A sum of squares for the transverse-field Ising model on an infinite zigzag ladder

Each site has a spin ½ with Pauli matrices X, Y, Z, and a string is a product of these. H is the sum of h over all shifts of the site numbers by multiples of 2. Enclose the ground-state energy per cell, e₀, for
  (a) h = −4Z₁Z₂ − 2Z₁Z₃ − 2Z₂Z₃ − 2Z₂Z₄ − 4X₁ − X₂
  (b) h = Z₁Z₂ + Z₁Z₃ + Z₂Z₃ + Z₂Z₄ − 3X₁ − 3X₂
  (c) h = 2Z₁Z₂ + Z₁Z₃ + Z₂Z₃ + 2Z₂Z₄ − X₁ − 5X₂

Bounds are rounded outwards (lower ones down, upper ones up). Unless stated otherwise, percentages come from the rounded numbers as printed.

(a) Giving each term its own lowest eigenvalue, e₀ ≥ −15. The aim is to write the energy as a constant plus squares A†A, whose means cannot be negative. H is unchanged by shifts. Average the ground state over them, and write ≃ between operators that then have equal means. In A†A, two strings with real coefficients leave a cross term only if they commute, and a relative factor i reverses that. Take
  A₁ = 12 − 3Z₂Z₃ − 5Z₃Z₄ − 2Z₃Z₅ − 5X₃
    A₁² = 207 − 72Z₂Z₃ − 120Z₃Z₄ − 48Z₃Z₅ − 120X₃ + 30Z₂Z₄ + 12Z₂Z₅ + 20Z₄Z₅ ≃ 207 − 52Z₂Z₃ − 120Z₁Z₂ − 48Z₁Z₃ − 120X₁ + 30Z₂Z₄ + 12Z₂Z₅
  A₂ = 1 − 3X₂ − 3iY₂Z₄
    A₂†A₂ = 19 − 6X₂ − 18Z₂Z₄
Let W = A₁² + 5A₂†A₂, and compare it with the energy term by term:
operator | coefficient in W | in 30h
Z₁Z₂ | −120 | −120
Z₁Z₃ | −48 | −60
Z₂Z₃ | −52 | −60
Z₂Z₄ | 30 + 5·(−18) = −60 | −60
X₁ | −120 | −120
X₂ | 5·(−6) = −30 | −30
Z₂Z₅ | 12 | 0
1 | 207 + 5·19 = 302 | 0
So 30h ≃ W − 302 − 12Z₁Z₃ − 8Z₂Z₃ − 12Z₂Z₅. As ⟨W⟩ ≥ 0 and no string's mean exceeds 1 in size, e₀ ≥ (−302 − 12 − 8 − 12)/30 = −167/15 ≥ −11.1334.

For an upper bound, take the state (unnormalized, with Z = 1 on ↑), repeated every two sites:
  5|↑↑⟩ + |↓↑⟩ on sites 1 and 2, with ⟨X₁⟩ = 5/13, ⟨Z₁⟩ = ⟨Z₁Z₂⟩ = 12/13, ⟨X₂⟩ = 0, ⟨Z₂⟩ = 1
A term's mean is the product of its parts' means in the blocks. This gives ⟨h⟩ = −4·(12/13) − 2·(12/13)·(12/13) − 2·(12/13) − 2 − 4·(5/13) = −1822/169 ≤ −10.7810.

Hence −11.1334 ≤ e₀ ≤ −10.7810, a gap of 3.3% of the trial energy's depth below the spectrum's mean (at 0). A ring of 12 sites gives −10.837 (uncertified). Of the unrounded lower bound's slack in that ring, in shares rounded to add up, the squares in turn hold 30%, 32%, and the leftover terms 38%.

(b) Term by term, e₀ ≥ −10. Average as before. Take
  A₁ = 7 + Z₁Z₃ + Z₂Z₃ + Z₃Z₄ + Z₃Z₅ − 6X₃ − Z₃Z₆
    A₁² = 90 + 14Z₁Z₃ + 14Z₂Z₃ + 14Z₃Z₄ + 14Z₃Z₅ − 84X₃ − 14Z₃Z₆ + 2Z₁Z₂ + 2Z₁Z₄ + 2Z₁Z₅ − 2Z₁Z₆ + 2Z₂Z₄ + 2Z₂Z₅ − 2Z₂Z₆ + 2Z₄Z₅ − 2Z₄Z₆ − 2Z₅Z₆ ≃ 90 + 28Z₁Z₃ + 16Z₂Z₃ + 14Z₁Z₂ − 84X₁ − 12Z₁Z₄ + 2Z₁Z₅ − 2Z₁Z₆ + 2Z₂Z₅ − 2Z₂Z₆
  A₂ = 1 − X₅ − Z₁Z₅ − Z₂Z₅
    A₂² = 4 − 2X₅ − 2Z₁Z₅ − 2Z₂Z₅ + 2Z₁Z₂ ≃ 4 − 2X₁ − 2Z₁Z₅ − 2Z₂Z₅ + 2Z₁Z₂
  A₃ = Z₁ + Z₂ + Z₃ + 10Z₄ + Z₅ + 2Z₆ − 9iY₄
    A₃†A₃ = 189 + 2Z₁Z₂ + 2Z₁Z₃ + 20Z₁Z₄ + 2Z₁Z₅ + 4Z₁Z₆ + 2Z₂Z₃ + 20Z₂Z₄ + 2Z₂Z₅ + 4Z₂Z₆ + 20Z₃Z₄ + 2Z₃Z₅ + 4Z₃Z₆ + 20Z₄Z₅ + 40Z₄Z₆ − 180X₄ + 4Z₅Z₆ ≃ 189 + 26Z₁Z₂ + 4Z₁Z₃ + 24Z₁Z₄ + 2Z₁Z₅ + 4Z₁Z₆ + 22Z₂Z₃ + 60Z₂Z₄ + 2Z₂Z₅ + 4Z₂Z₆ − 180X₂
Let W = 2A₁² + 3A₂² + A₃†A₃:
operator | in W | in 60h
Z₁Z₂ | 2·14 + 3·2 + 26 = 60 | 60
Z₁Z₃ | 2·28 + 4 = 60 | 60
Z₂Z₃ | 2·16 + 22 = 54 | 60
Z₂Z₄ | 60 | 60
X₁ | 2·(−84) + 3·(−2) = −174 | −180
X₂ | −180 | −180
Z₁Z₄ | 2·(−12) + 24 = 0 | 0
Z₁Z₅ | 2·2 + 3·(−2) + 2 = 0 | 0
Z₁Z₆ | 2·(−2) + 4 = 0 | 0
Z₂Z₅ | 2·2 + 3·(−2) + 2 = 0 | 0
Z₂Z₆ | 2·(−2) + 4 = 0 | 0
1 | 2·90 + 3·4 + 189 = 381 | 0
So 60h ≃ W − 381 + 6Z₂Z₃ − 6X₁. Thus e₀ ≥ (−381 − 6 − 6)/60 = −6.55.

For an upper bound, take the state, repeated every two sites:
  5|↑↑⟩ + 6|↑↓⟩ + 6|↓↑⟩ + 5|↓↓⟩ on sites 1 and 2, with ⟨X₁⟩ = ⟨X₂⟩ = 60/61, ⟨Z₁⟩ = ⟨Z₂⟩ = 0, ⟨Z₁Z₂⟩ = −11/61
This gives ⟨h⟩ = −11/61 − 3·(60/61) − 3·(60/61) = −371/61 ≤ −6.0819.

Hence −6.55 ≤ e₀ ≤ −6.0819, a gap of 7.7% of the trial energy's depth below the spectrum's mean (at 0). A ring of 12 sites gives −6.274. The squares hold 18%, 31%, 17%, and the leftover terms 34%.

(c) Term by term, e₀ ≥ −12. Average as before. Take
  A₁ = 2 − X₁ − 2Z₁Z₅
    A₁² = 9 − 4X₁ − 8Z₁Z₅
  A₂ = 6 + 3Z₂Z₄ + 3Z₃Z₄ − 6X₄ − iY₂Z₄ + iZ₄Y₆
    A₂†A₂ = 92 + 36Z₂Z₄ + 36Z₃Z₄ − 72X₄ + 18Z₂Z₃ − 6X₂ + 12Y₂Y₄ − 12Y₄Y₆ − 2Y₂Y₆ ≃ 92 + 36Z₂Z₄ + 36Z₁Z₂ − 78X₂ + 18Z₂Z₃ − 2Y₂Y₆
  A₃ = 4 + 2Z₃Z₅ − 4X₃ + 2iZ₁Y₃ + Z₁Z₅
    A₃†A₃ = 41 + 16Z₃Z₅ − 32X₃ + 8Z₁Z₅ + 20Z₁Z₃ ≃ 41 + 36Z₁Z₃ − 32X₁ + 8Z₁Z₅
Let W = A₁² + 2A₂†A₂ + A₃†A₃:
operator | in W | in 36h
Z₁Z₂ | 2·36 = 72 | 72
Z₁Z₃ | 36 | 36
Z₂Z₃ | 2·18 = 36 | 36
Z₂Z₄ | 2·36 = 72 | 72
X₁ | −4 − 32 = −36 | −36
X₂ | 2·(−78) = −156 | −180
Z₁Z₅ | −8 + 8 = 0 | 0
Y₂Y₆ | 2·(−2) = −4 | 0
1 | 9 + 2·92 + 41 = 234 | 0
So 36h ≃ W − 234 − 24X₂ + 4Y₂Y₆. Thus e₀ ≥ (−234 − 24 − 4)/36 = −131/18 ≥ −7.2778.

For an upper bound, take these blocks side by side, repeated every four sites:
  |↑↑⟩ + 5|↓↑⟩ + |↓↓⟩ on sites 1 and 3, with ⟨X₁⟩ = ⟨X₃⟩ = 10/27, ⟨Z₁⟩ = −25/27, ⟨Z₃⟩ = 25/27, ⟨Z₁Z₃⟩ = −23/27
  4|↑↑⟩ + 7|↑↓⟩ + 3|↓↑⟩ + 4|↓↓⟩ on sites 2 and 4, with ⟨X₂⟩ = ⟨X₄⟩ = 8/9, ⟨Z₂⟩ = 4/9, ⟨Z₄⟩ = −4/9, ⟨Z₂Z₄⟩ = −13/45
The terms of h and of its shift by 2 give e₀ ≤ [2·(−25/27)·(4/9) − 23/27 + (4/9)·(25/27) + 2·(−13/45) − 10/27 − 5·(8/9) + 2·(25/27)·(−4/9) + (25/27)·(−25/27) + (−4/9)·(−25/27) + 2·(−4/9)·(4/9) − 10/27 − 5·(8/9)]/2 ≤ −6.5673.

Hence −7.2778 ≤ e₀ ≤ −6.5673, a gap of 11% of the trial energy's depth below the spectrum's mean (at 0). A ring of 12 sites gives −6.749. The squares hold 13%, 41%, 12%, and the leftover terms 34%.